Local energies for Rydberg atoms with blockade on a graph of five sites and five bonds

The bonds ⟨ij⟩ are 1–2, 1–3, 2–4, 3–4, 4–5. Each atom is 0 or 1 (excited, at energy δ), and bonded atoms are never both excited. Each allowed flip has amplitude −g. Enclose the lowest eigenvalue E₀ for
  (a) g = 2 on sites 2, 3 and 3 elsewhere; δ = −6 on site 5, 0 on sites 1, 4 and 1 elsewhere
  (b) g = 3 on site 4, 1 on site 5 and 2 elsewhere; δ = −4 on site 5, −3 on sites 1, 4 and −1 elsewhere
  (c) g = 1 on site 1 and 2 elsewhere; δ = 1 on site 5 and 4 elsewhere

Bounds are rounded outwards (lower ones down, upper ones up). Percentages come from the rounded numbers as printed.

(a) No off-diagonal element is positive, so by Perron–Frobenius some ground state is nonnegative and has every symmetry. Up to the site permutation (2 3), the amplitudes (with their weights) are ψ₁ on 00000 (1), ψ₂ on 10000 (1), ψ₃ on 01000 (2), ψ₄ on 00010 (1), ψ₅ on 00001 (1), ψ₆ on 10010 (1), ψ₇ on 10001 (1), ψ₈ on 01100 (1), ψ₉ on 01001 (2), ψ₁₀ on 01101 (1). The weight w counts the configurations that share an amplitude. H is symmetric for the squared norm Σ wψ², and ⟨H⟩ = Σ wψ(Hψ)/Σ wψ². On the amplitudes, H acts as
  (Hψ)₁ = −3ψ₂ − 4ψ₃ − 3ψ₄ − 3ψ₅
  (Hψ)₂ = −3ψ₁ − 3ψ₆ − 3ψ₇
  (Hψ)₃ = −2ψ₁ + ψ₃ − 2ψ₈ − 3ψ₉
  (Hψ)₄ = −3ψ₁ − 3ψ₆
  (Hψ)₅ = −3ψ₁ − 6ψ₅ − 3ψ₇ − 4ψ₉
  (Hψ)₆ = −3ψ₂ − 3ψ₄
  (Hψ)₇ = −3ψ₂ − 3ψ₅ − 6ψ₇
  (Hψ)₈ = −4ψ₃ + 2ψ₈ − 3ψ₁₀
  (Hψ)₉ = −3ψ₃ − 2ψ₅ − 5ψ₉ − 2ψ₁₀
  (Hψ)₁₀ = −3ψ₈ − 4ψ₉ − 4ψ₁₀
The row sums are −13, −9, −6, −6, −16, −6, −12, −5, −12, −11, so E₀ ≥ −16 (Gershgorin).

For any positive ψ, the lowest level is a weighted average of the entry-by-entry ratios Hψ/ψ, as the overlap of ψ with that nonnegative ground state shows. So the least ratio is a lower bound (Barta), while ⟨H⟩ is an upper bound. ψ = (3, 2, 2, 1, 6, 1, 4, 2, 4, 3) gives Hψ = (−35, −24, −20, −12, −73, −9, −48, −13, −44, −34), with ratios of about −11.67, −12, −10, −12, −12.17, −9, −12, −6.5, −11, −11.33. The least gives E₀ ≥ −73/6 ≥ −12.1667, and ⟨H⟩ = (−105 − 48 − 80 − 12 − 438 − 9 − 192 − 26 − 352 − 102)/(9 + 4 + 8 + 1 + 36 + 1 + 16 + 4 + 32 + 9) = −341/30 ≤ −11.3666.

ψ = (8, 6, 4, 3, 17, 3, 12, 3, 9, 6) gives Hψ = (−94, −69, −45, −33, −198, −27, −141, −28, −103, −69), with ratios of about −11.75, −11.5, −11.25, −11, −11.65, −9, −11.75, −9.33, −11.44, −11.5. The least gives E₀ ≥ −47/4 = −11.75, and ⟨H⟩ = (−752 − 414 − 360 − 99 − 3366 − 81 − 1692 − 84 − 1854 − 414)/(64 + 36 + 32 + 9 + 289 + 9 + 144 + 9 + 162 + 36) = −4558/395 ≤ −11.5392.

Hence −11.75 ≤ E₀ ≤ −11.5392, a gap of 3.8% of the trial energy's depth below the best unsymmetrized configuration (at −6). Numerically (uncertified) E₀ ≈ −11.5576, so the lower bound has 91% of the slack.

(b) Now
  (Hψ)₁ = −2ψ₂ − 4ψ₃ − 3ψ₄ − ψ₅
  (Hψ)₂ = −2ψ₁ − 3ψ₂ − 3ψ₆ − ψ₇
  (Hψ)₃ = −2ψ₁ − ψ₃ − 2ψ₈ − ψ₉
  (Hψ)₄ = −3ψ₁ − 3ψ₄ − 2ψ₆
  (Hψ)₅ = −ψ₁ − 4ψ₅ − 2ψ₇ − 4ψ₉
  (Hψ)₆ = −3ψ₂ − 2ψ₄ − 6ψ₆
  (Hψ)₇ = −ψ₂ − 2ψ₅ − 7ψ₇
  (Hψ)₈ = −4ψ₃ − 2ψ₈ − ψ₁₀
  (Hψ)₉ = −ψ₃ − 2ψ₅ − 5ψ₉ − 2ψ₁₀
  (Hψ)₁₀ = −ψ₈ − 4ψ₉ − 6ψ₁₀
The row sums are −10, −9, −6, −8, −11, −11, −10, −7, −10, −11, so E₀ ≥ −11.

ψ = (4, 4, 2, 4, 6, 5, 5, 2, 5, 6) gives Hψ = (−34, −40, −19, −34, −58, −50, −51, −18, −51, −58), with ratios of about −8.5, −10, −9.5, −8.5, −9.67, −10, −10.2, −9, −10.2, −9.67. The least gives E₀ ≥ −51/5 = −10.2, and ⟨H⟩ = (−136 − 160 − 76 − 136 − 348 − 250 − 255 − 36 − 510 − 348)/(16 + 16 + 8 + 16 + 36 + 25 + 25 + 4 + 50 + 36) = −2255/232 ≤ −9.7198.

ψ = (8, 10, 5, 7, 18, 12, 16, 5, 16, 18) gives Hψ = (−79, −98, −47, −69, −176, −116, −158, −48, −157, −177), with ratios of about −9.875, −9.8, −9.4, −9.86, −9.78, −9.67, −9.875, −9.6, −9.81, −9.83. The least gives E₀ ≥ −79/8 = −9.875, and ⟨H⟩ = (−632 − 980 − 470 − 483 − 3168 − 1392 − 2528 − 240 − 5024 − 3186)/(64 + 100 + 50 + 49 + 324 + 144 + 256 + 25 + 512 + 324) ≤ −9.7959.

Hence −9.875 ≤ E₀ ≤ −9.7959, a gap of 2.8% of the trial energy's depth below the best unsymmetrized configuration (at −7). Numerically E₀ ≈ −9.7978, so the lower bound has 98% of the slack.

(c) Now
  (Hψ)₁ = −ψ₂ − 4ψ₃ − 2ψ₄ − 2ψ₅
  (Hψ)₂ = −ψ₁ + 4ψ₂ − 2ψ₆ − 2ψ₇
  (Hψ)₃ = −2ψ₁ + 4ψ₃ − 2ψ₈ − 2ψ₉
  (Hψ)₄ = −2ψ₁ + 4ψ₄ − ψ₆
  (Hψ)₅ = −2ψ₁ + ψ₅ − ψ₇ − 4ψ₉
  (Hψ)₆ = −2ψ₂ − ψ₄ + 8ψ₆
  (Hψ)₇ = −2ψ₂ − ψ₅ + 5ψ₇
  (Hψ)₈ = −4ψ₃ + 8ψ₈ − 2ψ₁₀
  (Hψ)₉ = −2ψ₃ − 2ψ₅ + 5ψ₉ − 2ψ₁₀
  (Hψ)₁₀ = −2ψ₈ − 4ψ₉ + 9ψ₁₀
The row sums are −9, −1, −2, 1, −6, 5, 2, 2, −1, 3, so E₀ ≥ −9.

ψ = (6, 2, 3, 2, 4, 1, 1, 2, 2, 1) gives Hψ = (−26, −2, −8, −5, −17, 2, −3, 2, −6, −3), with ratios of about −4.33, −1, −2.67, −2.5, −4.25, 2, −3, 1, −3, −3. The least gives E₀ ≥ −13/3 ≥ −4.3334, and ⟨H⟩ = (−156 − 4 − 48 − 10 − 68 + 2 − 3 + 4 − 24 − 3)/(36 + 4 + 18 + 4 + 16 + 1 + 1 + 4 + 8 + 1) = −10/3 ≤ −3.3333.

ψ = (15, 3, 6, 4, 11, 1, 2, 3, 5, 3) gives Hψ = (−57, −9, −22, −15, −41, −2, −7, −6, −15, 1), with ratios of about −3.8, −3, −3.67, −3.75, −3.73, −2, −3.5, −2, −3, 0.33. The least gives E₀ ≥ −19/5 = −3.8, and ⟨H⟩ = (−855 − 27 − 264 − 60 − 451 − 2 − 14 − 18 − 150 + 3)/(225 + 9 + 72 + 16 + 121 + 1 + 4 + 9 + 50 + 9) = −919/258 ≤ −3.5620.

Hence −3.8 ≤ E₀ ≤ −3.5620, a gap of 6.7% of the trial energy's depth below the best unsymmetrized configuration (at 0). Numerically E₀ ≈ −3.6106, so the lower bound has 80% of the slack.